Quantum bond vibrations in a C₁₆H₁₄⁻ skeleton with two six-membered rings

In a Su–Schrieffer–Heeger model without Coulomb terms, 17 π electrons in all, each of spin ½, move on 16 carbon atoms, bonded along 1–2–3–4–5–6–7–8–9–10–11–12, 5–10, 6–16–15–14–13–7. The one-electron matrix h has −t on each of the 17 bonds, and each t is the coordinate of its own untruncated oscillator, with the potential (t − 1)²/κ and the quantum ω. In units of an unstrained bond's hopping, κ = 0.5 and ω = 0.1. Enclose the ground energy E, counted from the free oscillators' zero-point energy.

Bounds are rounded outwards (lower ones down, upper ones up), and both terms of a bond's energy are rounded so as to lower it. The tables' gaps come from the printed numbers.

At t = 1, det(x + h) = x¹⁶ − 17x¹⁴ + 114x¹² − 392x¹⁰ + 748x⁸ − 797x⁶ + 450x⁴ − 117x² + 9. The occupied Hückel levels are −2.415, −1.881, −1.666, −1.363, −1.243, −0.841, −0.785, −0.354, 0.354, the last singly, which before rounding give −20.743. A Lewis structure that doubles 1–2, 3–4, 5–10, 6–16, 7–13, 8–9, 11–12, at t = 1.5, gives E ≤ −7·2.5 = −17.5.

At any geometry the electrons' energy is at least −tr|X| + μ, with X = h − μ, and tr|X| ≤ tr(A + XA⁻¹X)/2 for every matrix A > 0. That is quadratic in the t's, so H lies above a set of softened harmonic oscillators. For μ = 0 and a diagonal A, each atom adds −A/2. A bond gains −ct², with c the mean of 1/A on its two atoms, and its ground energy is −c/(1 − κc) + (ω/2)(√(1 − κc) − 1).
A = 2, as in McClelland's bound, gives E ≥ −16·1 − 17(0.6667 + 0.0067) = −27.4478. Better, take A = 1.4 on the two atoms with one bond, 1.9 on the ten atoms with two bonds and 2.3 on the four atoms with three bonds:
two bonds of type 1–2: c = 165/266, 1 − κc = 367/532, energy −0.8992 − 0.0085
six bonds of type 2–2: c = 10/19, 1 − κc = 14/19, energy −0.7143 − 0.0071
six bonds of type 2–3: c = 210/437, 1 − κc = 332/437, energy −0.6326 − 0.0065
three bonds of type 3–3: c = 10/23, 1 − κc = 18/23, energy −0.5556 − 0.0058
So E ≥ −(2·1.4 + 10·1.9 + 4·2.3)/2 − 2·0.9077 − 6·0.7214 − 6·0.6391 − 3·0.5614 = −27.1626.

From above, relaxing the bonds to t = 1 + κp, with p the bond order, moves the levels to −3.09, −2.45, −2.20, −1.78, −1.65, −1.15, −1.09, −0.50, 0.50, at an elastic cost of 3.285. From the unrounded levels, that determinant gives E ≤ −24.016, and mixing in states with one phonon and one electron–hole pair gives E ≤ −24.062 (40 ms). The tables give upper minus lower bound relative to the upper bound's gain over Hückel, here 3.319. The choice A = |X|, with μ at the Fermi level, makes the inequality exact at one geometry, but here μ lies on the half-filled level, so |X| is singular. The first two rows are worked above, and the last bound is a separate certificate with a full matrix A.
A | E ≥ | gap
a number | −27.4478 | 102%
by number of bonds | −27.1626 | 93%
optimized (20 ms) | −24.352 | 8.7%

The optimized A leaves frequencies of 0.46 to 0.87 times ω. Against the determinant it loses 0.336, 31% of that in the potential's minimum and 69% in zero-point energy, while the phonon admixture gains 0.046. Uncertified:
bonds | relaxed t | mean t in the lower bound
1–2 | 1.41 | 1.42
2–3, 5–10, 7–8 | 1.25 | 1.25
3–4, 15–16 | 1.34 | 1.34
4–5 | 1.28 | 1.27
5–6 | 1.23 | 1.23
6–7 | 1.27 | 1.27
6–16, 9–10 | 1.29 | 1.29
7–13 | 1.29 | 1.28
8–9 | 1.36 | 1.36
10–11 | 1.21 | 1.21
11–12 | 1.44 | 1.44
13–14 | 1.35 | 1.35
14–15 | 1.31 | 1.31

one change | range of relaxed t | E ≥, optimized A | E ≤ | gap
ω = 0.03 | as above | −24.175 | −24.031 | 4.4%
ω = 0.3 | as above | −24.763 | −24.138 | 18%
ω = 0.5 | as above | −25.124 | −24.201 | 27%
ω = 1 | as above | −25.936 | −24.324 | 45%
κ = 0.1 | 1.05 to 1.09 | −21.503 | −21.407 | 14%
κ = 0.2 | 1.09 to 1.17 | −22.222 | −22.070 | 11%
κ = 0.3 | 1.13 to 1.26 | −22.935 | −22.734 | 10%
κ = 1.2 | 1.46 to 2.09 | −29.305 | −28.717 | 7.4%
κ = 1.5 | 1.55 to 2.37 | −31.446 | −30.719 | 7.3%